One electron on the bare nuclei of C₃H₇N (SMILES C=C(C)N)

The 11 nuclei of C₃H₇N are fixed by this idealized Z-matrix, in bohr and degrees:
C1
C2 C1 2.55
C3 C2 2.85 C1 121
N4 C2 2.6 C1 122 C3 180
H5 C1 2.05 C2 122 C3 180
H6 C1 2.05 C2 122 C3 0
H7 C3 2.05 C2 110 C1 120
H8 C3 2.05 C2 110 C1 −120
H9 C3 2.05 C2 112 C1 0
H10 N4 1.9 C2 114 C1 −20
H11 N4 1.9 C2 114 C1 −150
One nonrelativistic electron in ℝ³ has H = −½Δ − Σ Zᵢ/rᵢ in atomic units. We enclose the deepest levels of this ion, C₃H₇N³¹⁺.

Bounds are rounded outwards (lower ones down, upper ones up). Percentages come from the printed numbers.

Near a nucleus Z, the other 10 attract by Φ + U₁ + U₂ + …, where the multipole Uₗ has the angular mean square (Mₗrˡ)²/(2l+1), so M₁ is the field. Its 1s level should be near e = −Z²/2 − Φ. Distances are shown rounded, but all sums use them unrounded.
C1: Φ = 6/2.55 + 6/4.70 + 7/4.50 + 2×1/2.05 + 2×1/6.03 + 1/4.94 + 1/4.79 + 1/6.04 ≈ 7.067, so e ≈ −25.067. The fields, 0.92 from C2, 0.35 from N4, 0.27 from C3, 0.24 from H5 and 6 more, combine to M₁ = 1.33; M₂ = 0.474 and M₃ = 0.210.
C2: Φ = 6/2.55 + 6/2.85 + 7/2.6 + 2×1/4.03 + 2×1/4.04 + 1/4.09 + 2×1/3.79 ≈ 8.914, so e ≈ −26.914. The fields, 1.0 from N4, 0.92 from C1, 0.74 from C3, 0.069 from H10 and 6 more, combine to M₁ = 0.220; M₂ = 0.568 and M₃ = 0.313.
C3: Φ = 6/4.70 + 6/2.85 + 7/4.65 + 1/6.60 + 1/5.15 + 3×1/2.05 + 1/6.29 + 1/4.86 ≈ 7.061, so e ≈ −25.061. The fields, 0.74 from C2, 0.32 from N4, 0.27 from C1, 0.24 from H7 and 6 more, combine to M₁ = 1.10; M₂ = 0.243 and M₃ = 0.204.
N4: Φ = 6/4.50 + 6/2.6 + 6/4.65 + 1/5.04 + 1/6.38 + 2×1/5.20 + 1/6.39 + 2×1/1.9 ≈ 6.880, so e ≈ −31.380. The fields, 0.89 from C2, 0.30 from C1, 0.28 from C3, 0.28 from H10 and 6 more, combine to M₁ = 1.29; M₂ = 0.401 and M₃ = 0.231.

Cutting space into disjoint balls and their exterior, with Neumann conditions, lowers every level. For a nucleus alone in a ball of radius d, the slopes of hydrogen's regular s and p solutions at Zd give floors, in units of Z²: N (d = 0.8) has its first two levels above −0.503×49 and −0.181×49; C (d = 0.9) has its first two levels above −0.504×36 and −0.183×36; H (d = 0.6) has no level under −2.557. In C2's ball the others attract by at most Σ Z/(distance − 0.9) ≈ 6/1.65 + 6/1.95 + 7/1.7 + 2×1/3.13 + 2×1/3.14 + 1/3.19 + 2×1/2.89, which rounds up to 13.2. The exterior's potential is harmonic, so it is lowest on some ball's surface. For each ball, here are that attraction, the floors under its first two levels, and the floor under the potential on its surface.
ball | others | first | second | surface
C1, C3 | 10.0 | −28.2 | −16.6 | −16.7
C2 | 13.2 | −31.4 | −19.8 | −19.9
N4 | 9.4 | −34.1 | −18.3 | −18.2
H10 (the worst H) | 11.1 | −13.7 | – | −12.8
So at most 4 levels lie under ρ = −19.9, set by C2's surface, and the ground energy is at least −34.1, against −512 for the united atom.

With that count, Temple's lower bound lies about σ²/(−19.9 − e) under the energy of a trial function with variance σ². A plain 1s has σ² ≈ M₁²/Z² + 9M₂²/2Z⁴ + 45M₃²/Z⁶. The factor 1 + Σ Uₗ(1/(lZ²) + r/((l+1)Z)), over l ≤ L, cancels those multipoles and gains about 9M₁²/4Z⁴ + 15M₂²/2Z⁶ + 525M₃²/8Z⁸.
C1: σ² ≈ 1.33²/36 + 0.474²/288 + 0.210²/1037 ≈ 0.050, and with every remainder bounded it is at most 0.051, costing 0.051/5.17 = 0.0099. Polarizing gains 0.0031 + 3.6×10⁻⁵ + 1.7×10⁻⁶, and leaves σ² ≤ 0.0013, 0.00018, 0.00011 for L = 1, 2, 3.
C2: σ² ≈ 0.220²/36 + 0.568²/288 + 0.313²/1037 ≈ 0.0026, and with every remainder bounded it is at most 0.0027, costing 0.0027/7.01 = 0.00039. Polarizing gains 8.4×10⁻⁵ + 5.2×10⁻⁵ + 3.8×10⁻⁶, and leaves σ² ≤ 0.0013, 0.00012, 7.4×10⁻⁶ for L = 1, 2, 3.
C3: σ² ≈ 1.10²/36 + 0.243²/288 + 0.204²/1037 ≈ 0.034, and with every remainder bounded it is at most 0.035, costing 0.035/5.16 = 0.0068. Polarizing gains 0.0021 + 9.5×10⁻⁶ + 1.6×10⁻⁶, and leaves σ² ≤ 0.00045, 0.00011, 5.6×10⁻⁵ for L = 1, 2, 3.
N4: σ² ≈ 1.29²/49 + 0.401²/534 + 0.231²/2614 ≈ 0.034, and with every remainder bounded it is at most 0.035, costing 0.035/11.5 = 0.0030. Polarizing gains 0.0016 + 1.0×10⁻⁵ + 6.1×10⁻⁷, and leaves σ² ≤ 0.00044, 5.2×10⁻⁵, 2.6×10⁻⁵ for L = 1, 2, 3.

Lehmann's method treats the 4 functions together: if (H−λ)(H−ρ) is negative on the span of m of them, m levels lie between λ and ρ. Terms between sites are bounded by Cauchy–Schwarz. This and Ritz's upper bounds take 0.5 s of interval arithmetic. The table has each level's enclosure without polarization, its widths before rounding as L grows, and the best enclosure.
level | near | L=0 | widths at L=1, 2, 3 | best | width/Φ
1 | N4 | [−31.3829, −31.3798] | 4×10⁻⁵, 4×10⁻⁶, 2×10⁻⁶ | [−31.381386, −31.381382] | 6×10⁻⁵%
2 | C2 | [−26.91410, −26.91371] | 0.0002, 2×10⁻⁵, 1×10⁻⁶ | [−26.913859, −26.913857] | 2×10⁻⁵%
3 | C1 | [−25.0767, −25.0669] | 0.0002, 3×10⁻⁵, 2×10⁻⁵ | [−25.07008, −25.07005] | 0.0004%
4 | C3 | [−25.0677, −25.0609] | 9×10⁻⁵, 2×10⁻⁵, 1×10⁻⁵ | [−25.06313, −25.06311] | 0.0003%

The C levels spread over at least 1.85, from C2 up to C3. To more digits C1's e is in [−25.0669423, −25.0669422], so level 3 lies between 0.00310 and 0.00314 below it. The balls' −34.1 was 8.7% too low.